Ground-state bootstrap of coupled anharmonic modes

On the whole of ℝ³, with ħ = 1, H = ½(p_x² + p_y² + p_z²) + V and
  V = 2x² + 0.25x⁴ + 0.5y² + y⁴ + z² + z⁴ + 0.5xz³ + 0.1yz.
Bound the ground energy E₀ on both sides.

Bounds, including derived ones, are rounded outwards (lower ones down, upper ones up). Widths, growth factors and percentages come from the printed numbers, and keep two significant digits.

The ground state is invariant under (x, y, z) → (−x, −y, −z). The partial derivatives of V are
  V_x = x³ + 0.5z³ + 4x
  V_y = 4y³ + y + 0.1z
  V_z = 1.5xz² + 4z³ + 0.1y + 2z
Stationarity, ⟨[H, O]⟩ = 0, gives
  O = xp_x: ⟨p_x²⟩ = ⟨x⁴⟩ + 0.5⟨xz³⟩ + 4⟨x²⟩
  O = yp_y: ⟨p_y²⟩ = 4⟨y⁴⟩ + ⟨y²⟩ + 0.1⟨yz⟩
  O = zp_z: ⟨p_z²⟩ = 1.5⟨xz³⟩ + 4⟨z⁴⟩ + 0.1⟨yz⟩ + 2⟨z²⟩
  O = xp_y − yp_x: −⟨x³y⟩ + 4⟨xy³⟩ − 0.5⟨yz³⟩ − 3⟨xy⟩ + 0.1⟨xz⟩ = 0
  O = xp_z − zp_x: −⟨x³z⟩ + 1.5⟨x²z²⟩ + 4⟨xz³⟩ − 0.5⟨z⁴⟩ + 0.1⟨xy⟩ − 2⟨xz⟩ = 0
So E₀ = ⟨ε⟩, with ε = 0.75x⁴ + 1.5xz³ + 3y⁴ + 3z⁴ + 4x² + y² + 0.2yz + 2z².

Every state has ⟨O†O⟩ ≥ 0, and the ground state also has ⟨O†[H, O]⟩ ≥ 0, as O cannot lower its energy. For O = ∂_x + W, with a polynomial W, these are ⟨P⟩ ≥ 0 and ⟨N⟩ ≥ 0, where
  P = xV_x + W² − W_x, N = ½V_xx − 2WV_x + 0.5|∇W|², and likewise in the other variables.

From below:
  O = ∂_x + 2x: P₁ = x⁴ + 0.5xz³ + 8x² − 2
  O = ∂_y + 1.5y: P₂ = 4y⁴ + 3.25y² + 0.1yz − 1.5
  O = ∂_z + 1.7z: P₃ = 1.5xz³ + 4z⁴ + 0.1yz + 4.89z² − 1.7
  ε − 0.5P₁ − 0.5P₂ − 0.5P₃ = 0.25x⁴ + 0.5xz³ + y⁴ + z⁴ − 0.625y² + 0.1yz − 0.445z² + 2.6
This equals 2.39 + vᵀGv, where the positive pivots of G's Gaussian elimination show that it is a sum of squares:
  v = (z², yz, y², xz, x², 1), G = [1, 0, −0.1, 0.25, −0.2, −0.2225; 0, 0.2, 0, 0, 0, 0.05; −0.1, 0, 1, 0, 0, −0.3125; 0.25, 0, 0, 0.4, 0, 0; −0.2, 0, 0, 0, 0.25, 0; −0.2225, 0.05, −0.3125, 0, 0, 0.21], pivots ≈ 1.0, 0.20, 0.99, 0.34, 0.20, 0.0043
Hence E₀ ≥ 2.39.

From above:
  O = ∂_x + 2.2x: N₄ = −4.4x⁴ − 2.2xz³ − 16.1x² + 4.42
  O = ∂_y + 2.5y: N₅ = −20y⁴ + y² − 0.5yz + 3.625
  O = ∂_z + 2.5z: N₆ = −7.5xz³ − 20z⁴ + 1.5xz − 0.5yz − 4z² + 4.125
  −ε − 0.24N₄ − 0.22N₅ − 0.22N₆ = 0.306x⁴ + 0.678xz³ + 1.4y⁴ + 1.4z⁴ − 0.136x² − 0.33xz − 1.22y² + 0.02yz − 1.12z² − 2.7658
This equals −3.32 + vᵀGv:
  v = (z², yz, y², xz, x², 1), G = [1.4, 0, −0.02, 0.339, −0.08, −0.56; 0, 0.04, 0, 0, 0, 0.01; −0.02, 0, 1.4, 0, 0, −0.61; 0.339, 0, 0, 0.16, 0, −0.165; −0.08, 0, 0, 0, 0.306, −0.068; −0.56, 0.01, −0.61, −0.165, −0.068, 0.5542], pivots ≈ 1.4, 0.040, 1.4, 0.078, 0.30, 0.016
Hence E₀ ≤ 3.32.

Give weight 1 to x, y and z and weight 2 to each momentum. Both conditions, for all O up to a total weight, and stationarity, for products of two such O, form a semidefinite program in the moments. Its least and greatest ⟨H⟩ bound E₀, and its duals are checked exactly. The width between the bounds is relative to the zero-point energy, E₀ − min V ≈ 2.77.

constraints | free moments | lower | upper | width | seconds
⟨V⟩ with position moments only | 21 | −0.0001 | none | — | 0.02
weight 2, without ⟨O†[H, O]⟩ ≥ 0 | 18 | 2.46 | none | — | 0.03
weight 2 (13 operators) | 18 | 2.46 | 3.28 | 0.30 | 0.05
weight 3 (32 operators) | 52 | 2.7691 | 2.795 | 0.0094 | 0.2
weight 4 (71 operators) | 109 | 2.7709148 | 2.77121 | 1.1×10⁻⁴ | 2
weight 5 (140 operators) | 225 | 2.77092105 | 2.77092128 | 8.3×10⁻⁸ | 42

Trial states give E₀ ≤ 2.7728 (Hartree product) and E₀ ≤ 2.77092106 (24 oscillator states a variable). The bootstrap's upper bound passes the first at weight 4.

With constraints left out at weight 4, each bound's distance from the opposite end of the best interval, [2.77092105, 2.77092106], grows by the factor in brackets:

restriction | lower | upper
no product of two momenta | 2.770869 (×8.3) | 2.77121 (×1.0)
⟨O†[H, O]⟩ ≥ 0 only to weight 3, stationarity kept | 2.7691 (×290) | 2.795 (×83)
no O of weight 4 acts on x | 2.770884 (×5.9) | 2.7721 (×4.1)
no O of weight 4 acts on y | 2.7698 (×180) | 2.786 (×52)
no O of weight 4 acts on z | 2.77026 (×110) | 2.7805 (×33)

The same constraints bound other means. The further columns are uncertified.

mean of | certified at weight 4 | a loose optimum at weight 2, without ⟨O†[H, O]⟩ ≥ 0 | Hartree product state
x² | [0.23172, 0.23173] | 0.24 | 0.23
y² | [0.25685, 0.25722] | 0.33 | 0.26
z² | [0.23454, 0.23471] | 0.28 | 0.23
xz | [−0.008207, −0.008195] | −0.0051 | 0 within 10⁻⁴
yz | [−0.002987, −0.002920] | −0.0057 | 0 within 10⁻⁴
x⁴ | [0.15760, 0.15763] | 0.060 | 0.16
p_x² | [1.08116, 1.08118] | 1.03 | 1.08

O = 0.05x + y − 0.15z has zero mean, ⟨O[H, O]⟩ ≤ 0.5126 and ⟨O²⟩ ≥ 0.2637, so E₁ − E₀ ≤ 1.944 (diagonalization gives 1.931). The variance of z is at least 0.234, so the dipole sum rule makes its polarizability at least 4 × 0.234² ≥ 0.219. A Gaussian with variances 0.23, 0.25 and 0.23 gives E₀ ≤ 2.7879, above the best upper bound by 0.61% of the zero-point energy.